Diffusion coefficient of a lattice gas whose particles have two internal states

Each site of an infinite chain is empty (0) or holds one particle, in state X or Y. Strings of adjacent sites change at these rates:
X0 ⇌ 0X: 2 both ways
XY ⇌ YX: 1 both ways
X ⇌ Y: 2 forward, 4 back
In equilibrium the sites are independent, and 0, X, Y have probabilities 1/4, 1/2, 1/4. Particles are conserved, so there is no gap: if nothing else is conserved, hydrodynamics predicts that a wave of small wave number k relaxes at the rate Dk². Bound the Green–Kubo coefficient D.

Bounds are rounded outwards (lower ones down, upper ones up). Percentages come from the printed bounds, and the one after “at least” is rounded down.

The density is 3/4, and the particle number's variance per site is χ = 3/16. By the Varadhan–Spohn formula, Dχ is the infimum of ΣPc(d + δG)². The sum is over the forward moves, of probability P, rate c and particle displacement d, and δG is the change in any weighted count G of local patterns. G = 0 gives Dχ ≤ (1/8)(2) = 1/4, so D ≤ 4/3.

Upper bounds. Let N count a pattern, with * for any site. Scaling one count optimally removes b²/A, where b = ΣPc·d·δG and A = ΣPc·δG². For G = N(XY) − N(YX), the flux Pc splits by (d, δG), apart from (0, 0), as (0, −2): 1/128, (0, −1): 15/64, (0, 1): 3/16, (1, 0): 9/64, (1, 1): 3/32, (1, 2): 1/64. The distinct gains from a pattern of up to 3 sites that contains no 0, alone or less its mirror image:
G | b | A | D ≤
N(XY) | 1/16 | 5/8 | 1.300
N(XXY) | 1/32 | 49/128 | 1.320
N(XYY) | 1/64 | 145/512 | 1.329
N(XY) − N(YX) | 1/8 | 39/64 | 1.197
N(XXY) − N(YXX) | 1/16 | 115/256 | 1.287
N(XYY) − N(YYX) | 1/32 | 235/1024 | 1.311
Together, N(XY) − N(YX) and N(X*Y) − N(Y*X) have A = [[39,−9], [−9,42]]/64 and b = (1/8, 0). The weights −A⁻¹b = (−112/519, −8/173) remove b·A⁻¹b, and give D ≤ 1.190.

Lower bounds. Take other reversible rates a, of either sign, on the same moves, such that forward minus backward rates in a window equal h(window less its last site) − h(window less its first). Then ΣPa·δG = 0 for every G, and Cauchy–Schwarz gives Dχ ≥ (ΣPad)²/Σ(Pa²/c).
With each rule padded to 2 sites (an odd extra site goes on the right), take a = 1 for X0→0X, 1 for XY→YX, and otherwise 0. Then h = [X], where brackets test a pattern. So Dχ ≥ (1/8)²/(3/16), and D ≥ 4/9.
With each rule padded to 3 sites (an odd extra site goes on the right), take a = 13 for X00→0X0, 13 for X0X→0XX, 13 for X0Y→0XY, 1 for XY0→YX0, 1 for XYX→YXX, 1 for XYY→YXY, 4 for 0XX→0YX, 4 for 0XY→0YY, −4 for XX0→XY0, −4 for YX0→YY0, and otherwise 0. Then h = 13[X*] − 4[XX] − 4[XY] + 8[YX] + 8[YY]. So Dχ ≥ (13/8)²/(195/16), and D ≥ 52/45.

Optimizing over all patterns, or all such rates, within a window:
sites | independent choices of a | D ≥ | D ≤ | seconds
2 | 1 | 0.4444 | 1.1966 | <0.01
3 | 3 | 1.155 | 1.1891 | 0.01
4 | 10 | 1.169 | 1.18861 | 0.2
5 | 28 | 1.1869 | 1.18859 | 0.8
6 | 87 | 1.18769 | – | 0.9

So 1.18769 ≤ D ≤ 1.18859, a width of 0.076% of the upper bound. The uncorrelated estimate G = 0 is too high by at least 12%. With the same rates at other densities (a on 5 sites, G on 4):
density | bound from G = 0 | D ≥ | D ≤
1/4 | 1.334 | 1.285 | 1.287
1/2 | 1.334 | 1.237 | 1.239
9/10 | 1.334 | 1.156 | 1.159
27/28 | 1.334 | 1.142 | 1.146